Quantum bond vibrations in a C₂₀H₁₄ skeleton with one five-membered ring, one six-membered ring, one seven-membered ring and one eight-membered ring

In a Su–Schrieffer–Heeger model without Coulomb terms, 20 π electrons in all, each of spin ½, move on 20 carbon atoms, bonded along 1–2–3–4–5–6–7–8–9–10–11–12–13–7, 1–20–5, 4–8, 10–19–18–17–16–15–14–11. The one-electron matrix h has −t on each of the 23 bonds, and each t is the coordinate of its own untruncated oscillator, with the potential (t − 1)²/κ and the quantum ω. In units of an unstrained bond's hopping, κ = 0.5 and ω = 0.1. Enclose the ground energy E, counted from the free oscillators' zero-point energy.

Bounds are rounded outwards (lower ones down, upper ones up), and both terms of a bond's energy are rounded so as to lower it. The tables' gaps come from the printed numbers.

At t = 1, det(x + h) = x²⁰ − 23x¹⁸ + 221x¹⁶ − 2x¹⁵ − 1158x¹⁴ + 26x¹³ + 3622x¹² − 130x¹¹ − 6951x¹⁰ + 322x⁹ + 8084x⁸ − 422x⁷ − 5397x⁶ + 292x⁵ + 1830x⁴ − 106x³ − 234x² + 20x + 1. The occupied Hückel levels are −2.488, −2.176, −1.782, −1.573, −1.561, −1.282, −1.149, −0.839, −0.476, −0.127, which before rounding give −26.907. A Lewis structure that doubles 1–20, 2–3, 4–5, 6–7, 8–9, 10–19, 11–14, 12–13, 15–16, 17–18, at t = 1.5, gives E ≤ −10·2.5 = −25.

At any geometry the electrons' energy is at least −tr|X|, with X = h − μ, and tr|X| ≤ tr(A + XA⁻¹X)/2 for every matrix A > 0. That is quadratic in the t's, so H lies above a set of softened harmonic oscillators. For μ = 0 and a diagonal A, each atom adds −A/2. A bond gains −ct², with c the mean of 1/A on its two atoms, and its ground energy is −c/(1 − κc) + (ω/2)(√(1 − κc) − 1).
A = 2, as in McClelland's bound, gives E ≥ −20·1 − 23(0.6667 + 0.0067) = −35.4882. Better, take A = 1.9 on the 14 atoms with two bonds and 2.3 on the six atoms with three bonds:
nine bonds of type 2–2: c = 10/19, 1 − κc = 14/19, energy −0.7143 − 0.0071
ten bonds of type 2–3: c = 210/437, 1 − κc = 332/437, energy −0.6326 − 0.0065
four bonds of type 3–3: c = 10/23, 1 − κc = 18/23, energy −0.5556 − 0.0058
So E ≥ −(14·1.9 + 6·2.3)/2 − 9·0.7214 − 10·0.6391 − 4·0.5614 = −35.3292.

From above, relaxing the bonds to t = 1 + κp, with p the bond order, moves the levels to −3.17, −2.79, −2.33, −2.05, −2.02, −1.69, −1.50, −1.09, −0.69, −0.27, at an elastic cost of 4.168. From the unrounded levels, that determinant gives E ≤ −31.023, and mixing in states with one phonon and one electron–hole pair gives E ≤ −31.086 (30 ms). The unrounded levels' HOMO–LUMO gap goes from 0.163 to 0.442. The tables give upper minus lower bound relative to the upper bound's gain over Hückel, here 4.179. The choice A = |X|, with μ at the Fermi level, makes the inequality exact at one geometry. At the relaxed one its diagonal is 1.76, 1.74, 1.72, 1.98, 2.04, 1.55, 2.01, 1.93, 1.64, 1.95, 1.92, 1.70, 1.63, 1.64, 1.67, 1.66, 1.66, 1.68, 1.63, 1.70. The first two rows are worked above, and each later bound is a separate certificate with a full matrix A.
A | E ≥ | gap
a number | −35.4882 | 105%
by number of bonds | −35.3292 | 102%
|X| with every t ≈ 1.29 | no bound: the oscillators are unstable | undefined
|X| at the relaxed geometry | −31.391 | 7.3%
optimized (20 ms) | −31.361 | 6.6%

At the relaxed geometry the comparison potential touches the true one and is convex, so for classical nuclei that geometry is the global minimum (to 10⁻⁶ in energy). The optimized A leaves frequencies of 0.41 to 0.88 times ω. Against the determinant it loses 0.338, 7.0% of that in the potential's minimum and 93.0% in zero-point energy, while the phonon admixture gains 0.063. Uncertified:
bonds | Hückel p | relaxed t | mean t in the lower bound
1–2 | 0.60 | 1.29 | 1.30
1–20 | 0.72 | 1.37 | 1.36
2–3 | 0.71 | 1.36 | 1.35
3–4 | 0.57 | 1.28 | 1.29
4–5 | 0.49 | 1.25 | 1.25
4–8 | 0.51 | 1.25 | 1.24
5–6 | 0.57 | 1.28 | 1.27
5–20 | 0.55 | 1.27 | 1.28
6–7 | 0.60 | 1.32 | 1.32
7–8 | 0.44 | 1.20 | 1.21
7–13 | 0.55 | 1.27 | 1.26
8–9 | 0.58 | 1.31 | 1.31
9–10 | 0.64 | 1.31 | 1.31
10–11 | 0.50 | 1.28 | 1.24
10–19 | 0.42 | 1.17 | 1.21
11–12 | 0.59 | 1.29 | 1.28
11–14 | 0.45 | 1.19 | 1.22
12–13 | 0.68 | 1.35 | 1.35
14–15 | 0.76 | 1.42 | 1.38
15–16 | 0.50 | 1.20 | 1.24
16–17 | 0.75 | 1.42 | 1.38
17–18 | 0.49 | 1.19 | 1.23
18–19 | 0.78 | 1.43 | 1.39

one change | range of relaxed t | E ≥, relaxed A | E ≥, optimized A | E ≤ | gap
ω = 0.03 | as above | −31.134 | −31.131 | −31.043 | 2.1%
ω = 0.3 | as above | −32.127 | −31.933 | −31.191 | 17%
ω = 0.5 | as above | −32.862 | −32.440 | −31.277 | 27%
ω = 1 | as above | −34.700 | −33.572 | −31.445 | 47%
κ = 0.1 | 1.04 to 1.08 | −27.823 | −27.816 | −27.737 | 9.5%
κ = 0.2 | 1.08 to 1.16 | −28.726 | −28.710 | −28.571 | 8.4%
κ = 0.3 | 1.11 to 1.25 | −29.619 | −29.597 | −29.406 | 7.6%
κ = 1.2 | 1.34 to 2.09 | unstable | −37.541 | −37.052 | 4.8%
κ = 1.5 | 1.39 to 2.39 | unstable | −40.224 | −39.659 | 4.4%